Rydberg blockade on a 16-site patch of the square lattice, at detuning Δ = 6

16 atoms sit on a square grid of spacing 1 (dots are empty):
  .  1  2  .
  3  4  5  .
  6  7  8  .
  .  9 10 11
  . 12 13 14
  . 15 16  .
A radius of 1.2 blockades 22 pairs: 1–2, 1–4, 2–5, 3–4, 3–6, 4–5, 4–7, 5–8, 6–7, 7–8, 7–9, 8–10, 9–10, 9–12, 10–11, 10–13, 11–14, 12–13, 12–15, 13–14, 13–16, 15–16. No such pair may be doubly excited. In units of half the Rabi frequency, H = −Σ σˣᵢ − Δk on the allowed configurations, where k counts excited atoms and Δ = 6. Bound the lowest energy E₀.

Bounds, including those on Hψ/ψ, ⟨k⟩ and the cliques' levels, are rounded outwards (lower ones down, upper ones up). Widths come from the printed bounds.

Keeping the blockade only inside the cliques {1,4}, {2,5}, {3,6}, {7,8}, {9,12}, {10,13}, {11,14}, {15,16} enlarges the space, which can only lower the energy. Each clique is then a superatom whose drive grows as √size, with lowest level −(6 + √(36 + 4×2))/2 > −6.317, so E₀ ≥ −8×6.317 = −50.536.

Off-diagonal elements are ≤ 0, so E₀ ≥ min Hψ/ψ for any ψ > 0 (Barta). The N(k) configurations with k excitations leave at most F(k) atoms free to be excited. Take ψ = 3.1ᵏ. Then Hψ/ψ (last column) is lowest for an excited set that leaves the most free:
k | N | such a set | its free atoms | F | −k/3.1 − 6k − 3.1F ≥
0 | 1 | {} | {1…16} | 16 | −49.6
1 | 16 | {1} | {3,5…16} | 13 | −46.63
2 | 98 | {1,3} | {5,7…16} | 11 | −46.75
3 | 296 | {1,3,5} | {7,9…16} | 9 | −46.87
4 | 476 | {1,3,5,7} | {10…16} | 7 | −47
5 | 408 | {2,4,6,8,9} | {11,13,14,15,16} | 5 | −47.12
6 | 175 | {1,3,5,7,10,14} | {12,15,16} | 3 | −47.24
7 | 32 | {1,3,5,7,10,12,14} | {16} | 1 | −47.36
8 | 2 | {1,3,5,7,10,12,14,16} | {} | 0 | −50.59
So this ψ gives E₀ ≥ −50.59. From above, ψ = 11.6ᵏ weights the rows by N×134.56ᵏ, mostly k = 7 (10.6%) and k = 8 (89.0%). The unrounded weights give ⟨k⟩ ≥ 7.8853, so E₀ ≤ −(6 + 2/11.6)⟨k⟩ ≤ −48.67.

Now let ψ be any function of k. Barta gives E₀ ≥ −49.43 if every ratio r(k) = ψ(k+1)/ψ(k) has F(k)r(k) ≤ 49.43 − 6k − k/r(k−1). Rounding each down:
  r(0) = 49.43/16 → 3.089
  r(1) = (49.43 − 6 − 1/3.089)/13 → 3.315
  r(2) = (49.43 − 12 − 2/3.315)/11 → 3.347
  r(3) = (49.43 − 18 − 3/3.347)/9 → 3.392
  r(4) = (49.43 − 24 − 4/3.392)/7 → 3.464
  r(5) = (49.43 − 30 − 5/3.464)/5 → 3.597
  r(6) = (49.43 − 36 − 6/3.597)/3 → 3.92
  r(7) = (49.43 − 42 − 7/3.92)/1 → 5.644
and finally 49.43 − 48 − 8/5.644 ≈ 0.013 ≥ 0. This is a tridiagonal eigenproblem with squared off-diagonals (k+1)F(k) = 16, 26, 33, 36, 35, 30, 21, 8. Rayleigh's upper bound replaces F(k) by its mean (k+1)N(k+1)/N(k), giving 16, 2²×98/16 ≈ 24.5, 3²×296/98 ≈ 27.2, 4²×476/296 ≈ 25.7, 5²×408/476 ≈ 21.4, 6²×175/408 ≈ 15.4, 7²×32/175 ≈ 8.96, 8²×2/32 ≈ 4.00.

Barta's and Rayleigh's bounds, each optimized separately, with parameters counted after symmetry and widths relative to the 1.2986 that driving provably gains below −48:
  ψ(k), from the two tridiagonal eigenvalues (8 parameters): [−49.4202, −48.6760], 57%
  a factor per excited atom (8 parameters): [−50.5330, −49.2986], 95.1%
  × a function of k (15 parameters): [−49.4202, −49.2986], 9.4%
  × a factor per free atom (23 parameters, 0.3 s): [−49.3080, −49.2986], 0.72%
  × pair factors at distance 2 in the blockade graph (35 parameters, 0.1 s): [−49.3047, −49.2986], 0.47%
  eigenvector (all 1504 configurations): [−49.2987, −49.2986]

Eigenvectors also give E₀ ≥ −47.3522 at Δ = 5.75 and −51.2492 at 6.25. By concavity in Δ, the ground state's ⟨k⟩ lies between 4(49.2986 − 47.3522) = 7.7856 and 4(51.2492 − 49.2986) = 7.8024. So a measurement finds one of the 2 maximum independent sets with probability ≥ ⟨k⟩ − 7 ≥ 0.7856 (numerically 0.81).